Ground-state bootstrap of a Hénon–Heiles potential with quartic confinement

On the whole of ℝ², with ħ = 1, H = ½(p_x² + p_y²) + V and
  V = 0.5(x² + y²) + 0.25(x²y − y³/3) + 0.1(x² + y²)².
Bound the ground energy E₀ on both sides.

Bounds, including derived ones, are rounded outwards (lower ones down, upper ones up). Widths and growth factors come from the printed numbers, and keep two significant digits.

Expanded, V = 0.1x⁴ + 0.2x²y² + 0.1y⁴ + 0.25x²y − (1/12)y³ + 0.5x² + 0.5y². The ground state is invariant under x → −x. The partial derivatives of V are
  V_x = 0.4x³ + 0.4xy² + 0.5xy + x
  V_y = 0.4x²y + 0.4y³ + 0.25x² − 0.25y² + y
Stationarity, ⟨[H, O]⟩ = 0, gives
  O = xp_x: ⟨p_x²⟩ = 0.4⟨x⁴⟩ + 0.4⟨x²y²⟩ + 0.5⟨x²y⟩ + ⟨x²⟩
  O = yp_y: ⟨p_y²⟩ = 0.4⟨x²y²⟩ + 0.4⟨y⁴⟩ + 0.25⟨x²y⟩ − 0.25⟨y³⟩ + ⟨y²⟩
  O = p_y: 0.4⟨x²y⟩ + 0.4⟨y³⟩ + 0.25⟨x²⟩ − 0.25⟨y²⟩ + ⟨y⟩ = 0
So E₀ = ⟨ε⟩, with ε = 0.3x⁴ + 0.6x²y² + 0.3y⁴ + 0.625x²y − (5/24)y³ + x² + y².

Every state has ⟨O†O⟩ ≥ 0, and the ground state also has ⟨O†[H, O]⟩ ≥ 0, as O cannot lower its energy. For O = ∂_x + W, with a polynomial W, these are ⟨P⟩ ≥ 0 and ⟨N⟩ ≥ 0, where
  P = xV_x + W² − W_x, N = ½V_xx − 2WV_x + 0.5|∇W|², and likewise in the other variables.

From below:
  O = ∂_x + 1.2x + 0.14xy: P₁ = 0.4x⁴ + 0.4196x²y² + 0.836x²y + 2.44x² − 0.14y − 1.2
  O = ∂_y + 1.2y + 0.07x² − 0.07y²: P₂ = 0.0049x⁴ + 0.3902x²y² + 0.4049y⁴ + 0.418x²y − 0.418y³ + 2.44y² + 0.14y − 1.2
  ε − 0.5P₁ − 0.5P₂ = 0.09755x⁴ + 0.1951x²y² + 0.09755y⁴ − 0.002x²y + (1/1500)y³ − 0.22x² − 0.22y² + 1.2
This equals 1.072 + 0.00332x²y² + vᵀGv, where the positive pivots of G's Gaussian elimination show that it is a sum of squares:
  v = (y², x², y, 1), G = [0.09755, 0.09589, 1/3000, −0.111; 0.09589, 0.09755, −0.001, −0.11; 1/3000, −0.001, 0.002, 0; −0.111, −0.11, 0, 0.128], pivots ≈ 0.098, 0.0033, 0.0015, 0.0015
Hence E₀ ≥ 1.072.

From above:
  O = ∂_x + 1.4x: N₃ = −1.12x⁴ − 1.12x²y² − 1.4x²y − 2.2x² + 0.2y² + 0.25y + 1.48
  O = ∂_y + 1.4y: N₄ = −1.12x²y² − 1.12y⁴ − 0.7x²y + 0.7y³ + 0.2x² − 2.2y² − 0.25y + 1.48
  −ε − 0.4N₃ − 0.4N₄ = 0.148x⁴ + 0.296x²y² + 0.148y⁴ + 0.215x²y − (43/600)y³ − 0.2x² − 0.2y² − 1.184
This equals −1.315 + Σ vᵀGv:
  v = (y², x², y, 1), G = [0.148, 0.078, −43/1200, −0.12; 0.078, 0.148, 0.0355, −0.119; −43/1200, 0.0355, 0.04, 0; −0.12, −0.119, 0, 0.131], pivots ≈ 0.15, 0.11, 0.0037, 0.0045
  v = (xy, x), G = [0.14, 0.072; 0.072, 0.038], pivots ≈ 0.14, 9.7×10⁻⁴
Hence E₀ ≤ 1.315.

Give weight 1 to x and y and weight 2 to each momentum. Both conditions, for all O up to a total weight, and stationarity, for products of two such O, form a semidefinite program in the moments. Its least and greatest ⟨H⟩ bound E₀, and its duals are checked exactly. The width between the bounds is relative to the zero-point energy, E₀ − min V ≈ 1.15.

constraints | free moments | lower | upper | width | seconds
⟨V⟩ with position moments only | 8 | −0.0001 | none | — | 0.02
weight 2, without ⟨O†[H, O]⟩ ≥ 0 | 7 | 1.083 | none | — | 0.02
weight 2 (8 operators) | 9 | 1.083 | 1.273 | 0.17 | 0.04
weight 3 (16 operators) | 19 | 1.14750 | 1.1518 | 0.0037 | 0.07
weight 4 (30 operators) | 29 | 1.14791027 | 1.147933 | 2.0×10⁻⁵ | 0.2
weight 5 (50 operators) | 47 | 1.14791095 | 1.14791097 | 1.7×10⁻⁸ | 0.7

Trial states give E₀ ≤ 1.1503 (Hartree product) and E₀ ≤ 1.14791096 (44 oscillator states a variable). The bootstrap's upper bound passes the first at weight 4.

With constraints left out at weight 3, each bound's distance from the opposite end of the best interval, [1.14791095, 1.14791096], grows by the factor in brackets:

restriction | lower | upper
no O above weight 2 mixes variables | 1.1448 (×7.6) | 1.165 (×4.4)
⟨O†O⟩ only without momenta | 0.584 (×1400) | 1.235 (×22)
⟨O†[H, O]⟩ ≥ 0 only to weight 2, stationarity kept | 1.083 (×160) | 1.273 (×32)
⟨O†O⟩ only to weight 2 | 1.083 (×160) | 1.270 (×31)
no O of weight 3 acts on y | 1.114 (×83) | 1.211 (×16)

The same constraints bound other means. The further columns are uncertified.

mean of | certified at weight 3 | a loose optimum at weight 2, without ⟨O†[H, O]⟩ ≥ 0 | Hartree product state
y | [−0.0016, 0.0017] | 0 within 10⁻⁴ | −0.0030
x² | [0.3940, 0.3982] | 0.43 | 0.39
y² | [0.3941, 0.3981] | 0.43 | 0.40
x²y² | [0.1499, 0.1588] | 0.094 | 0.16
x⁴ | [0.454, 0.470] | 0.28 | 0.45
p_x² | [0.6329, 0.6368] | 0.58 | 0.64

O = x − 0.09xy − 0.03x³ − 0.03xy² has zero mean, ⟨O[H, O]⟩ ≤ 0.4586 and ⟨O²⟩ ≥ 0.3611, so E₁ − E₀ ≤ 1.271 (diagonalization gives 1.254). The variance of y is at least 0.394, so the dipole sum rule makes its polarizability at least 4 × 0.394² ≥ 0.620. The harmonic approximation min V + ½Σω, with min V ≈ 0 and ω ≈ 1, 1, gives 1, which is provably too low.